Pairing of 58 active spin-½ atoms in shells of an isotropic three-dimensional trap: quasi-spin bounds

Above one frozen level, the model keeps five levels at ε = 0, 1, 2, 3, 4 (in model units), with room for Ω = 3, 6, 10, 15, 21 time-reversed pairs. All 58 spin-½ atoms are paired (seniority 0). With p_j pairs in level j, and S₊ = Σ S_j₊ creating a pair in any state,
H = 2 p₂ + 4 p₃ + 6 p₄ + 8 p₅ − G S₊S₋, G = 0.4.
Bound the lowest energy E in this sector.

Bounds are rounded outwards (lower ones down, upper ones up), and the terms that go into them to the safe side. Gaps come from the printed numbers, unless stated otherwise.

The levels are quasi-spins 3/2, 3, 5, 15/2, 21/2, with S_j₊S_j₋ = p_j(Ω_j − p_j + 1). The Fermi sea p = (3, 6, 10, 10, 0) gives E ≤ 112 − 0.4·(3·1 + 6·1 + 10·1 + 10·6) = 80.4. The total quasi-spin is ≤ 55/2, so its Casimir gives S₊S₋ ≤ 29·27 = 783 and E ≥ 112 − 0.4·783 = −201.2. The state φ that attains 783 fills each level to 29/55, and has energy (29/55)·310 − 313.2 ≤ −149.7.

Cauchy–Schwarz. Here the hole ordering S₊S₋ = S₋S₊ + 3 does better. With weights w = 0.06, 0.12, 0.18, 0.27, 0.37 of sum 1, S₋S₊ ≤ Σ S_j₋S_j₊/w_j, so H ≥ Σ f_j(p_j) − 1.2 with convex f_j:
f₁ = −(0.4/0.06)(p + 1)(3 − p), increments −6.7, 6.7, 20.0
f₂ = 2 p − (0.4/0.12)(p + 1)(6 − p), increments −11.3, −4.7, 2.0, 8.7, 15.3, 22.0
f₃ = 4 p − (0.4/0.18)(p + 1)(10 − p), increments −13.8, −9.3, −4.9, −0.4, …, 26.2
f₄ = 6 p − (0.4/0.27)(p + 1)(15 − p), increments −13.3, −10.3, −7.3, −4.4, …, 28.2
f₅ = 8 p − (0.4/0.37)(p + 1)(21 − p), increments −12.5, −10.4, −8.2, −6.1, …, 30.7
The 29 smallest increments end at 8.4 (next: 8.7) and give p = (2, 3, 6, 8, 10), so E ≥ −20 − 34 − 38.23 − 45.34 − 50.82 − 1.2 ≥ −189.6.

Pair vibrations (RPA). Close the lowest four levels, with 34 pairs and energy 142. Let b = S_j₋/√Ω_j above and S_j₊/√Ω_j below. Then b†b is at most the number of excitations and [b, b†] ≤ 1, so Bogoliubov's sum of squares for true bosons, if stable, still bounds H from below. Give the bosons the coupling 0.024, and bound the other 0.376 of G by the Casimir. The modes solve
3/z + 6/(z − 2) + 10/(z − 4) + 15/(z − 6) + 21/(8 − z) = 1/0.024.
At z = 6.79 the left side is at most 0.45 + 1.26 + 3.59 + 18.99 + 17.36 < 1/0.024, so this chemical potential is stable, and the roots below that are ≤ 0.07, 2.14, 4.25 and 6.79. Their shifts from the closed levels give the zero-point energy, and the five missing pairs count at the chemical potential, so E ≥ 142 − 5·6.79 − (0.07 − 0) − (2.14 − 2) − (4.25 − 4) − (6.79 − 6) − 0.376·783 ≥ −187.7.

Two-level pieces. Write H as a sum of four pieces, each with one step of the spectrum and a share of G, so that E is at least the sum of their minima. With q pairs above level k, a piece is tridiagonal in q, for two quasi-spins that Perron–Frobenius makes maximal.
k | piece | quasi-spins | q | lowest ≥
1 | 2 q − 0.052 S₊S₋ | 3/2, 26 | 26 to 29 | 13.22
2 | 2 q − 0.096 S₊S₋ | 9/2, 23 | 20 to 29 | −28.07
3 | 2 q − 0.124 S₊S₋ | 19/2, 18 | 10 to 29 | −60.97
4 | 2 q − 0.128 S₊S₋ | 17, 21/2 | 0 to 21 | −79.96
Piece 1 has diagonal (15.34, 17.288, 19.444, 21.808) and off-diagonal −0.052·(√2106, √2800, √2088). Shifted by −13.22, its pivots are 2.12, 1.38, 0.745, 1.0 > 0.
Summing all four, E ≥ −155.78.

Barta. No off-diagonal element of H is positive, so E is at least the least local energy Hψ/ψ of any ψ > 0. With the amplitude Π x_j^p_j on each placement of the 29 pairs, Hψ/ψ = Σ 2ε_j p_j − G[29 + (Σ p_j/x_j)(Σ (Ω_j − p_j) x_j)]. For x = 1, 0.926, 0.849, 0.779, 0.707, the five lowest of the 4,565 fillings p and the highest are
(0, 0, 0, 8, 21): 216 − 0.4·(29 + 39.9726·22.499) ≥ −155.34
(3, 0, 0, 5, 21): 198 − 0.4·(29 + 39.122·21.836) ≥ −155.31
(3, 0, 1, 4, 21): 196 − 0.4·(29 + 39.016·21.766) ≥ −155.29
(3, 0, 5, 0, 21): 188 − 0.4·(29 + 38.5923·21.486) ≥ −155.28
(1, 0, 0, 7, 21): 210 − 0.4·(29 + 39.689·22.278) ≥ −155.28
(0, 0, 10, 15, 4): 162 − 0.4·(29 + 36.692·20.575) ≥ −151.58
So E ≥ −155.34.

The projected BCS state (S₁₊ + 0.92 S₂₊ + 0.84 S₃₊ + 0.76 S₄₊ + 0.7 S₅₊)²⁹|0⟩/29! has a squared norm of about 2.25×10⁹, the t²⁹ coefficient of (1 + t)³ (1 + 0.8464 t)⁶ (1 + 0.7056 t)¹⁰ (1 + 0.5776 t)¹⁵ (1 + 0.49 t)²¹. It has ⟨p⟩ ≈ 1.95, 3.67, 5.67, 7.74, 9.96 and, from unrounded values, Σ 2ε_j⟨p_j⟩ ≤ 156.188 and ⟨S₊S₋⟩ ≥ 773.9845, so E ≤ 156.188 − 0.4·773.9845 ≤ −153.405. Barta's least and greatest local energies Hψ/ψ for a converged ψ > 0 (4,565 components, 0.1 s) give −153.412 ≤ E ≤ −153.411, with ⟨p⟩ ≈ 1.96, 3.66, 5.66, 7.79, 9.93. That upper bound is a gain of 233.811 on the sea, of which this projected state misses 0.0026%.

The column G = 0.4 gives the gap from each lower bound above to −153.411, as a share of that gain. The other two use their own gains, and retuned, unrounded bounds.
method | G = 0.1 | G = 0.4 | G = 1.6 | time
Casimir | 116% | 20% | 4.7% | <1 ms
Cauchy–Schwarz | 20% | 15% | 14% | 0.1 s
bosons | 74% | 15% | 3.4% | 0.1 s
two-level pieces | 17% | 1.0% | 0.057% | 70 ms
Barta | 15% | 0.83% | 0.046% | 80 ms